Moment hierarchy for the spin-2 Heisenberg model on the J₁–J₂ body-centred cubic lattice, J = (1, 1)

Spins 2 sit on the infinite J₁–J₂ body-centred cubic lattice. Its 3D cell has one site (A), and A(1,0,0) is A shifted by (1,0,0) cells. Each cell's seven bonds form two symmetry classes:
class 1, J₁ = 1: A–A(1,0,0), A–A(0,1,0), A–A(0,0,1), A–A(1,1,1) (first neighbours, making a connected net)
class 2, J₂ = 1: A–A(1,1,0), A–A(1,0,1), A–A(0,1,1) (second neighbours, making separate nets)
H = Σ J Sᵢ·Sⱼ counts each bond once, with ħ = 1. Bound the ground-state energy per site, e.

Bounds and proved ranges are rounded outwards (lower ends down, upper ends up), and a tiny safety margin can shift even round values. Gaps and percentages come from the printed numbers.

Let c₁, c₂ be the means of ⟨S·S⟩ over each class. Then e = 4c₁ + 3c₂. Adding angular momenta shows 6c₂ ≥ −26 on a six-arm star (A, A(1,1,0), A(−1,−1,0), A(1,0,1), A(−1,0,−1), A(0,1,1), A(0,−1,−1)) and 8c₁ + 5c₂ ≥ −26 on a complete multipartite graph of 1 + 1 + 2 + 2 sites (A, A(1,1,0), A(1,0,0), A(0,1,0), A(0,0,−1), A(1,1,1)). Multiplying by 1/12 and 0.5 and summing gives e ≥ −15.1667.

Any state bounds e from above. These repeat a unit along the given cell vectors, perhaps with commuting or disjoint gates on top, so that interval arithmetic can evaluate them on the infinite lattice.
optimized unit | repeated by | e ≤
four unentangled spins | (1,1,2) (1,−1,0) (0,1,−1) | −12 + 10⁻⁶
four spins with 28 commuting gates exp(−iθSᶻSᶻ), one a bond, in local axes | (1,1,2) (1,−1,0) (0,1,−1) | −12.6084
two 6-site and one 4-site cluster | (2,2,0) (2,0,2) (0,2,2) | −12.2029
two 6-site and one 4-site cluster joined by eight 2-site gates | (2,2,0) (2,0,2) (0,2,2) | −12.2864

The matrix ⟨P†Q⟩ over any list of operators is positive semidefinite in every state. A ground state averaged over symmetries keeps its energy, so entries can be equated under translations and 48 point operations, and many vanish or coincide by spin symmetries and time reversal. Optimizing over the remaining entries, or moments, is a semidefinite program, whose dual certificate is verified in interval arithmetic. The list is centred on A, with 1 included, and reach is the sum of an operator's sites' distances from the centre, in bonds. For example, with A, A(1,0,0), A(1,1,0) as sites 0 to 2, the matrix's real part, summed over components, includes
P \ Q | S₀ | S₁ | S₂ | iS₀×S₁ | iS₀×S₂
S₀ | 6 | c₁ | c₂ | −c₁ | −c₂
S₁ | c₁ | 6 | c₁ | c₁ | 0
S₂ | c₂ | c₁ | 6 | 0 | c₂
iS₀×S₁ | −c₁ | c₁ | 0 | 36 − c₁ − ⟨(S₀·S₁)²⟩ | 6c₁ − Re⟨(S₀·S₁)(S₀·S₂)⟩
iS₀×S₂ | −c₂ | 0 | c₂ | 6c₁ − Re⟨(S₀·S₁)(S₀·S₂)⟩ | 36 − c₂ − ⟨(S₀·S₂)²⟩

rung | operators added (how many) | moments | e ≥ | relative gap to −12.6084 | uncertified c₁, c₂ | seconds
1 | Sᵢ to reach 1 (15) | 6 | −18.0001 | 43% | 0.00, −6.00 | <0.1
2 | Sᵢ to reach 2 (65) | 21 | −18.0001 | 43% | 0.00, −6.00 | <0.1
3 | Sᵢ·Sⱼ on bonds to reach 3 (160) | 132 | −18.0001 | 43% | 0.00, −6.00 | 0.2
4 | Sᵢ×Sⱼ on bonds to reach 2 (50) | 169 | −13.2078 | 4.8% | −0.16, −4.19 | 0.4
5 | rank-2 SᵢSⱼ on bonds to reach 3 (160) | 322 | −13.1978 | 4.7% | −0.15, −4.20 | 0.8
6 | products of spins two steps apart to reach 2 (315) | 927 | −12.9035 | 2.3% | −0.10, −4.17 | 4
7 | Sᵢ to reach 3 (175); Sᵢ·Sⱼ on bonds to reach 4 (304); Sᵢ×Sⱼ on bonds to reach 3 (160); rank-2 SᵢSⱼ on bonds to reach 4 (304) | 1652 | −12.8308 | 1.8% | −0.09, −4.16 | 17
Rank 2 is the symmetric traceless part of the tensor product, and pairs two steps apart get all three products. The levels of a six-arm star require 6c₂ ≥ −26, but rungs 1, 2 and 3 have −36.00, −36.00 and −36.00. Rung 4 has −25.14.

Starting from rung 6's −12.9035, each group of operators is either dropped or extended by one shell, and the extensions' gains were used to choose rung 7:
operators | e ≥ if dropped | next reach (how many) | moments | e ≥ if extended
Sᵢ | −15.9497 | 3 (175) | 955 | −12.8365
Sᵢ·Sⱼ on bonds | −12.9810 | 4 (304) | 1164 | −12.9034
Sᵢ×Sⱼ on bonds | −12.9810 | 3 (160) | 927 | −12.8679
rank-2 SᵢSⱼ on bonds | −12.9035 | 4 (304) | 1624 | −12.9034
products of spins two steps apart | −13.1978 | not run | – | –
Dropping Sᵢ costs most, 3.0462 or 1032% of that rung's gap. Of the extensions that were run, that of Sᵢ gains most, 0.067 or 23% of that rung's gap. Adding Sᵢ×Sⱼ on bonds gained 4.7923 at first, but only 0.0775 of that is lost by dropping them now.

Rung 7 raises the −15.1667 worked out above to −12.8308, with a separate certificate that isn't printed. So −12.8308 ≤ e ≤ −12.6084, which is 0.6084 to 0.8308 below the unentangled state's −12. Minimizing and maximizing a mean under rung 6 and e ≤ −12.6084 bounds it too.
symmetry-averaged mean | rung 7, uncertified | best trial state | proved range
c₁ | −0.091 | −0.060 | −0.303 to 0.027
c₂ | −4.156 | −4.123 | −4.246 to −3.799
S·S on A–A(1,−1,0) (2 steps) | 3.829 | not run | 3.424 to 3.992
S·S on A–A(2,1,0) (2 steps) | 0.044 | not run | −0.116 to 0.237 (valid, but the solve stopped short)
S·S on A–A(2,−1,0) (3 steps) | −0.034 | not run | −0.606 to 0.322 (valid, but the solve stopped short)
S·S on A–A(2,1,−1) (3 steps) | −3.818 | not run | −4.157 to −2.972

At other values of J₂, rung 6 and a state with commuting gates, its repeating unit and angles chosen afresh for each row, give these bounds, beside the rung's uncertified means:
J₂ | e ≥ | e ≤ | relative gap | c₁ | c₂ | S·S on A–A(1,−1,0)
0.25 | −13.7474 | −13.5606 | 1.4% | −4.17 | 3.89 | 3.83
0.5 | −10.8545 | −10.6258 | 2.2% | −4.14 | 3.81 | 3.74
0.75 | −9.8030 | −9.5416 | 2.7% | −0.16 | −4.07 | 3.78
1.25 | −16.0471 | −15.7105 | 2.1% | −0.07 | −4.21 | 3.86
1.5 | −19.2068 | −18.8236 | 2.0% | −0.06 | −4.22 | 3.86
2 | −25.5461 | −25.0626 | 1.9% | −0.04 | −4.23 | 3.87